Width of the second band of the optical lattice 3 cos 2x

An atom on the infinite line has H = −d²/dx² + V with V = 3 cos 2x, of period π, in recoil units. Bound the width of band 2, counting the lowest as 1.

Bounds are rounded outwards (lower ones down, upper ones up). Percentages, and bounds on the width for this V, come from the printed numbers.

V is even, so by Floquet theory gap n lies between the levels aₙ and bₙ that grow out of cos nx and sin nx. Band 2 runs from max(a₁, b₁) to min(a₂, b₂), and bounding all four as below shows that these are a₁ and b₂. Adding the amplitudes gives V ≥ v = −3.

a₁ is the lowest level among cos x, cos 3x, cos 5x, …, where
V cos x = 1.5 cos x + 1.5 cos 3x
V cos 3x = 1.5 cos x + 1.5 cos 5x
V cos 5x = 1.5 cos 3x + 1.5 cos 7x
Twice the mean of f(H − E)g, for f and g up to cos 5x, is the matrix

  [2.5 − E, 1.5, 0]
  [1.5, 9 − E, 1.5]
  [0, 1.5, 25 − E]

At E = 2.166 its pivots in Gaussian elimination (exact in sign) are 0.334, 0.0975 and −0.249. As one is negative, min–max gives a₁ < 2.166. On the omitted waves H − E ≥ q² + v − E, where q ≥ 7 is the wave number. So the Schur complement is at least the matrix minus Σ uuᵀ/(q² + v − E), with u each wave's column of couplings. For the lower bound take E = 2.165:

omitted | u | denominator
cos 7x | (0, 0, 1.5) | 49 − 3 − 2.165 = 43.835

The entries that change are
(3, 3): 22.835 − 2.25/43.835 ≈ 22.7837

The pivots become 0.335, 0.119 and 3.81. As none is negative, a₁ ≥ 2.165.

b₂ is the lowest level among sin 2x, sin 4x, sin 6x, …, where
V sin 2x = 1.5 sin 4x
V sin 4x = 1.5 sin 2x + 1.5 sin 6x
V sin 6x = 1.5 sin 4x + 1.5 sin 8x
Up to sin 6x the matrix is

  [4 − E, 1.5, 0]
  [1.5, 16 − E, 1.5]
  [0, 1.5, 36 − E]

At E = 3.815 its pivots are 0.185, 0.0228 and −66.3. As one is negative, b₂ < 3.815. For the lower bound take E = 3.814:

omitted | u | denominator
sin 8x | (0, 0, 1.5) | 64 − 3 − 3.814 = 57.186

The entries that change are
(3, 3): 32.186 − 2.25/57.186 ≈ 32.1467

The pivots become 0.186, 0.0892 and 6.93. As none is negative, b₂ ≥ 3.814.

So 1.648 ≤ b₂ − a₁ ≤ 1.65. With other numbers of waves in each sector:

waves | a₁ | b₂ | uncertainty/width | time
1 | [1.94, 2.51] | [3.75, 4.01] | 50% | 2 ms
2 | [2.1652, 2.1706] | [3.8141, 3.8154] | 0.41% | 2 ms
3 | [2.165939, 2.165950] | [3.8142908, 3.8142921] | 0.00075% | 2 ms

The width therefore lies in [1.6483408, 1.6483531], about 55% of the free value 4 − 1.

A band's Wannier function is centred on x = 0 if its two edges have the same parity, and on π/2 otherwise (Kohn, Zak). Certified with up to 24 waves, and rounded outwards:

band | bottom | top | centre
1 | a₀ ≥ −0.9369 | b₁ ≤ −0.7332 | π/2
2 | a₁ ≥ 2.1659 | b₂ ≤ 3.8143 | π/2
3 | a₂ ≥ 4.7467 | b₃ ≤ 9.0927 | π/2
4 | a₃ ≥ 9.1933 | b₄ ≤ 16.0732 | π/2

Changing one amplitude:

amplitude of cos 2x | width of band 2
0.75 | [2.63, 2.64]
1.5 | [2.28, 2.29]
3 | [1.64, 1.65]
6 | [0.757, 0.758]